³⁵S in Elliott's model with Majorana exchange and pairing: Casimir bounds

³⁵S is modelled as eight protons and eleven neutrons in the sd shell, a finite basis of six oscillator orbitals, outside ¹⁶O. In MeV,
H = −0.02 Q·Q − 0.5 M − 0.2 P,
where Q = Σ √(16π/5) r²Y₂ is Elliott's quadrupole operator within the shell (oscillator length 1), M sums the exchange of positions over all pairs, and P is isovector pairing, which has the eigenvalue 6 on one fully coherent L = S = 0 pair. Bound the ground-state energy E.

Bounds are rounded outwards (lower ones down, upper ones up). Gaps come from the printed numbers.

E is at least the sum of the terms' separate minima, which group theory bounds. Q·Q = 4C − 3L(L + 1) ≤ 4C, with the SU(3) Casimir C = λ² + μ² + λμ + 3λ + 3μ. The orbital symmetry is a Young diagram of 19 boxes, with at most four columns (for the four spin–isospin states), the first two holding at least 11. Its greatest C comes from giving its rows to orbitals (n_z, n_x, n_y) in an extreme order, with λ = Σ(n_z − n_x) and μ = Σ(n_x − n_y). For [4 4 4 4 2 1],
4·(2,0,0) + 4·(1,1,0) + 4·(1,0,1) + 4·(0,2,0) + 2·(0,1,1) + (0,0,2) = (16, 14, 8), so (λ, μ) = (2, 6) and C = 76.
M is fixed by the diagram, as pairs in a row minus pairs in a column: 25 − 37 = −12.
The five diagrams are:
diagram | quanta | (λ, μ) | C | M | −0.08 C − 0.5 M
[4 4 4 4 2 1] | (16, 14, 8) | (2, 6) | 76 | −12 | −0.08
[4 4 4 3 3 1] | 4·(2,0,0) + 4·(1,1,0) + 4·(0,2,0) + 3·(1,0,1) + 3·(0,1,1) + (0,0,2) = (15, 15, 8) | (0, 7) | 70 | −14 | 1.4
[4 4 4 3 2 2] | 4·(2,0,0) + 4·(1,1,0) + 4·(0,2,0) + 3·(1,0,1) + 2·(0,1,1) + 2·(0,0,2) = (15, 14, 9) | (1, 5) | 49 | −16 | 4.08
[4 4 3 3 3 2] | 4·(2,0,0) + 4·(1,1,0) + 3·(1,0,1) + 3·(0,2,0) + 3·(0,1,1) + 2·(0,0,2) = (15, 13, 10) | (2, 3) | 34 | −19 | 6.78
[4 3 3 3 3 3] | 4·(2,0,0) + 3·(1,1,0) + 3·(1,0,1) + 3·(0,2,0) + 3·(0,1,1) + 3·(0,0,2) = (14, 12, 12) | (2, 0) | 10 | −24 | 11.2

The SO(5) quasi-spin Casimir gives P = (19 − v)(11 − v)/8 + [t(t + 1) − T(T + 1)]/2, when v nucleons of isospin t are unpaired. For T ≥ 3/2, its greatest values are 21 at (v, t, T) = (1, 1/2, 3/2), 37/2 at (1, 1/2, 5/2), 16 at (3, 3/2, 3/2), 29/2 at (3, 1/2, 3/2) and 27/2 at (3, 3/2, 5/2). Together, E ≥ −0.08 − 0.2·21 = −4.28 MeV.

The density-matrix conditions DQG (⟨O†O⟩ ≥ 0 for O quadratic in the nucleon operators) and T1, T2 (⟨O†O + OO†⟩ ≥ 0 for cubic O), averaged over isospin with ⟨T²⟩ ≥ 15/4, treat the terms together. The caps Q·Q ≤ 304, M ≤ −12 and P ≤ 21 can be added to them. Gaps to the best upper bound are shares of the quadrupole energy's cap, 6.08 MeV, and the relaxations' means are uncertified.
method | bound | gap | ⟨Q·Q⟩ | ⟨M⟩ | ⟨P⟩ | time
separate minima | ≥ −4.28 | 12% | – | – | – | –
DQG | ≥ −6.83 | 54% | 356.88 | −10.25 | 24.07 | 70 ms
DQG, caps | ≥ −4.28 | 12% | 304.00 | −12.00 | 21.00 | 60 ms
DQG, T1, T2 | ≥ −6.15 | 43% | 352.07 | −10.28 | 21.23 | 0.7 s
DQG, T1, T2, caps | ≥ −4.28 | 12% | 304.00 | −12.00 | 21.00 | 0.6 s
Hartree–Fock | ≤ −1.74 | – | 257.67 | −12.01 | 13.00 | 0.1 s
diagonalization | ≤ −3.54 | – | 295.49 | −12.03 | 18.26 | 0.2 s

The DQG optimum exceeds Q·Q's cap by 52.88, M's cap by 1.75 and P's cap by 3.07. Adding one cap alone raises its bound to −5.81 for Q·Q, −5.12 for M and −6.47 for P. With T1 and T2, the optimum exceeds Q·Q's cap by 48.07, M's cap by 1.72 and P's cap by 0.23. Bounding only the mean of T² admits states of lower isospin, for which these caps needn't hold. In the best trial state, the terms fall short of their caps by 0.02·(304 − 295.49) ≈ 0.17 MeV (Q·Q), 0.5·(−12 − (−12.03)) ≈ 0.02 MeV (M) and 0.2·(21 − 18.26) ≈ 0.55 MeV (P). In all, −4.28 ≤ E ≤ −3.54 MeV. Any other diagram raises the separate minima by at least 1.48, and E is at most 0.74 above them, so the ground state has weight at least 1 − 0.74/1.48 ≥ 0.50 in [4 4 4 4 2 1].